LiB⁷⁺ at a bond length of 0.6, 4dπ state: a lower bound for an excited state, by cutting at its nodes

An electron moves around two fixed nuclei on the z axis: A, of charge 5, at z = −0.3, and B, of charge 3, at z = 0.3. The boron nucleus is A, not B. The electron's distances are a from A and b from B. In atomic units, without the constant Coulomb energy between A and B,
  H = −∇²/2 + V, with V = −5/a − 3/b.
Use the prolate spheroidal coordinates λ = 5(a + b)/3 and μ = 5(a − b)/3, and let p = λ² − μ², so that λ ≥ 1, −1 ≤ μ ≤ 1 and V = 20μ/(3p) − 80λ/(3p). The eigenfunctions with angular momentum 1 about the axis can be taken to be (x + iy) times a function of λ times a function of μ. E is the energy of the one with one node in λ and one node in μ, named here by its united-atom limit. Numerically, E ≈ −2.03005 (computed). The task is to prove E ≥ −2.031 without a basis set.

With the factor x + iy taken out, 0.18p(H + 2.031) acts as the sum of
  L = −(λ² − 1)∂²/∂λ² − 4λ∂/∂λ + 0.36558λ² − 4.8λ and
  M = −(1 − μ²)∂²/∂μ² + 4μ∂/∂μ + 1.2μ − 0.36558μ².
Let F be L's eigenvalue with one node, and G be M's with one node. If −2.031 is replaced by a higher energy, F + G falls, because p > 0, and it vanishes at E. So the claim is that F + G ≥ 0. Numerically F ≈ −3.85713 and G ≈ 3.86197, so the two lower bounds can afford to lose 0.00484 between them.

To bound an eigenvalue with n nodes, cut the range at any n points. Vanishing there is n conditions, so by the min–max principle the eigenvalue is at least the lowest of the pieces' own lowest eigenvalues, for functions that vanish at the cuts. Nothing is lost if the cuts are at the true nodes. By Barta's inequality, a piece's lowest eigenvalue is at least the infimum of w = Lφ/φ, or Mφ/φ, for any smooth φ that is positive inside it. Take φ to be exp(−S) times a factor that vanishes at the cuts, with separate coefficients in S on each piece. Each round works on one variable, and first tries moving its cuts, if any are free to move. If there are none, or that wins back too little of the loss, it adds a term instead. The terms to try are drawn at random from a short list, with some constants sized from the computed mean of λ on its outermost piece. They are judged by the total over the pieces, since moving the cuts can share out a gain. Optimized values are only computed. The losses come from the printed numbers, as does the final percentage, which is rounded up.

A hydrogen-like 4d orbital with this energy has its radial node at r ≈ 1.49. At that distance from the axis in the midplane, λ = √(1 + 100r²/9), so first cut at λ = 5.1.
On 1 ≤ λ ≤ 5.1, with φ = (5.1 − λ) exp(−αλ),
  w = −α²(λ² − 1) + (4α − 4.8)λ + 0.36558λ² − 2α(λ² − 1)/(5.1 − λ) + 4λ/(5.1 − λ).
The best choice is α ≈ 0.282, for which inf w ≈ −4.80.
On λ ≥ 5.1, with φ = (λ − 5.1) exp(−αλ),
  w = −α²(λ² − 1) + (4α − 4.8)λ + 0.36558λ² + 2α(λ² − 1)/(λ − 5.1) − 4λ/(λ − 5.1).
The best choice is α ≈ 0.495, for which inf w ≈ −4.30.

First cut μ at the node of the united atom's spherical harmonic, μ = 0.
On −1 ≤ μ ≤ 0, with φ = −μ exp(−αμ),
  w = 2α(1 − μ²)/μ + 4 − α²(1 − μ²) + (1.2 − 4α)μ − 0.36558μ².
The best choice is α ≈ 0.000, for which inf w ≈ 2.43.
On 0 ≤ μ ≤ 1, with φ = μ exp(−αμ),
  w = 2α(1 − μ²)/μ + 4 − α²(1 − μ²) + (1.2 − 4α)μ − 0.36558μ².
The best choice is α ≈ 0.065, for which inf w ≈ 4.57.

Round 1. The bounds lose 0.94 on F and 1.4 on G, so work on G. The lowest piece is −1 ≤ μ ≤ 0. A piece's level rises as it shrinks, so adjust the cut numerically, towards equal bounds. Rounded, the new cut is at μ = −0.1, and inf w on the pieces is 3.687 and 3.663.

Round 2. The bounds lose 0.94 on F and 0.20 on G, so work on F. An attempt to move the cut gains little. The piece whose bound is furthest below its own computed level is λ ≥ 5.1, where the best S is about 0.495λ, for which w is 9.46, −3.17, −4.02, 7.50 and 73.57 at λ = 5.4, 6.9, 10.1, 17.9 and 33.2. Try another term in S:
  term | inf w on each piece
  ln(λ) | −4.17, −3.34
  1/(1 + λ) | −4.18, −3.47
  λ² | −4.39, −4.30
  ln(10 + λ) | −4.32, −3.85
  1/(10 + λ) | −4.29, −3.50
On the unbounded piece, λ² or λ³ would send w to −∞, so neither is ever used there, and the last entry in such a row is just the old bound.
Keep ln(λ), which has the highest total, so that S = αλ + β ln(λ).

Round 3. The bounds lose 0.31 on F and 0.20 on G, so work on F. The lowest piece is 1 ≤ λ ≤ 5.1. A piece's level rises as it shrinks, so adjust the cut numerically, towards equal bounds. Rounded, the new cut is at λ = 4.933, and inf w on the pieces is −3.932 and −3.930.

Round 4. The bounds lose 0.075 on F and 0.20 on G, so work on G. An attempt to move the cut gains little. The piece whose bound is furthest below its own computed level is −0.1 ≤ μ ≤ 1, where the best S is about 0.2021μ, for which w is 4.00, 3.98, 3.91, 3.83 and 3.73 at μ = 0, 0.2, 0.5, 0.7 and 0.9. Try another term in S:
  term | inf w on each piece
  ln(2 + μ) | 3.8390, 3.8619
  ln(1 + μ²) | 3.8246, 3.8349
  1/(2 − μ) | 3.8451, 3.8481
Keep ln(2 + μ), which has the highest total, so that S = αμ + β ln(2 + μ).

Round 5. The bounds lose 0.075 on F and 0.023 on G, so work on F. An attempt to move the cut gains little. The piece whose bound is furthest below its own computed level is 1 ≤ λ ≤ 4.933, where the best S is about 0.5355λ − 0.664 ln(λ), for which w is −3.826, −3.839, −3.932, −3.752 and −1.705 at λ = 1.2, 2.1, 3, 3.8 and 4.6. Try another term in S:
  term | inf w on each piece
  1/(10 + λ) | −3.865, −3.898
  λ³ | −3.891, −3.930
  1/(1 + λ) | −3.932, −3.904
  ln(10 + λ) | −3.870, −3.914
Keep 1/(10 + λ), which has the highest total, so that S = αλ + β ln(λ) + γ/(10 + λ).

Round 6. The bounds lose 0.041 on F and 0.023 on G, so work on F. The lowest piece is λ ≥ 4.933. A piece's level rises as it shrinks, so adjust the cut numerically, towards equal bounds. Rounded, the new cut is at λ = 4.94, and inf w on the pieces is −3.8752 and −3.8740.

Round 7. The bounds lose 0.018 on F and 0.023 on G, so work on G. The lowest piece is −1 ≤ μ ≤ −0.1. A piece's level rises as it shrinks, so adjust the cut numerically, towards equal bounds. Rounded, the new cut is at μ = −0.1015, and inf w on the pieces is 3.8528 and 3.8521.

Round 8. The bounds lose 0.018 on F and 0.0099 on G, so work on F. An attempt to move the cut gains little. The piece whose bound is furthest below its own computed level is 1 ≤ λ ≤ 4.94, where the best S is about 0.63916λ − 0.563 ln(λ) + 23/(10 + λ), for which w is −3.825, −3.859, −3.869, −3.813 and −3.726 at λ = 1.2, 2.1, 3, 3.8 and 4.6. Try another term in S:
  term | inf w on each piece
  λ² | −3.8565, −3.8740
  λ³ | −3.8574, −3.8740
  1/λ | −3.8510, −3.8727
Keep 1/λ, which has the highest total, so that S = αλ + β ln(λ) + γ/(10 + λ) + δ/λ.

Round 9. The bounds lose 0.016 on F and 0.0099 on G, so work on F. The lowest piece is λ ≥ 4.94. A piece's level rises as it shrinks, so adjust the cut numerically, towards equal bounds. Rounded, the new cut is at λ = 4.94442, and inf w on the pieces is −3.85755 and −3.85756.

Round 10. The bounds lose 0.00043 on F and 0.0099 on G, so work on G. An attempt to move the cut gains little. The piece whose bound is furthest below its own computed level is −1 ≤ μ ≤ −0.1015, where the best S is about 0.1498μ + 0.105 ln(2 + μ), for which w is 3.8886, 3.8533, 3.8631, 3.8866 and 3.9070 at μ = −0.96, −0.76, −0.55, −0.35 and −0.17. Try another term in S:
  term | inf w on each piece
  μ³ | 3.85939, 3.86017
  1/(2 + μ) | 3.86113, 3.85878
  μ⁶ | 3.86005, 3.85782
  ln(2 − μ) | 3.86333, 3.85958
Keep ln(2 − μ), which has the highest total, so that S = αμ + β ln(2 + μ) + γ ln(2 − μ).

The bounds are now about −3.85756 and 3.85958, whose sum is safely positive. So it is enough to prove F ≥ −3.8586 and G ≥ 3.8586. On each piece, try subsets of the terms, and keep the fewest that leave room for rounding. Round their coefficients one at a time, optimizing the rest again. With these rounded coefficients, each piece's inequality is one for a polynomial on an interval, and is proved by Bernstein subdivision:
  1 ≤ λ ≤ 4.94442: φ = (4.94442 − λ) exp(−S) with S = 0.6053λ − 0.882 ln(λ) + 3/(10 + λ) − 0.2/λ gives w ≥ −3.8586
  λ ≥ 4.94442: φ = (λ − 4.94442) exp(−S) with S = 0.60437λ − 0.9635 ln(λ) − 0.3/λ gives w ≥ −3.8586
  −1 ≤ μ ≤ −0.1015: φ = (−0.1015 − μ) exp(−S) with S = 0.354μ + 0.33 ln(2 − μ) gives w ≥ 3.8586
  −0.1015 ≤ μ ≤ 1: φ = (0.1015 + μ) exp(−S) with S = 0.1233μ + 0.2 ln(2 + μ) + 0.04 ln(2 − μ) gives w ≥ 3.8586
Hence F + G ≥ 0, and E ≥ −2.031, which is within 0.047% of the computed E.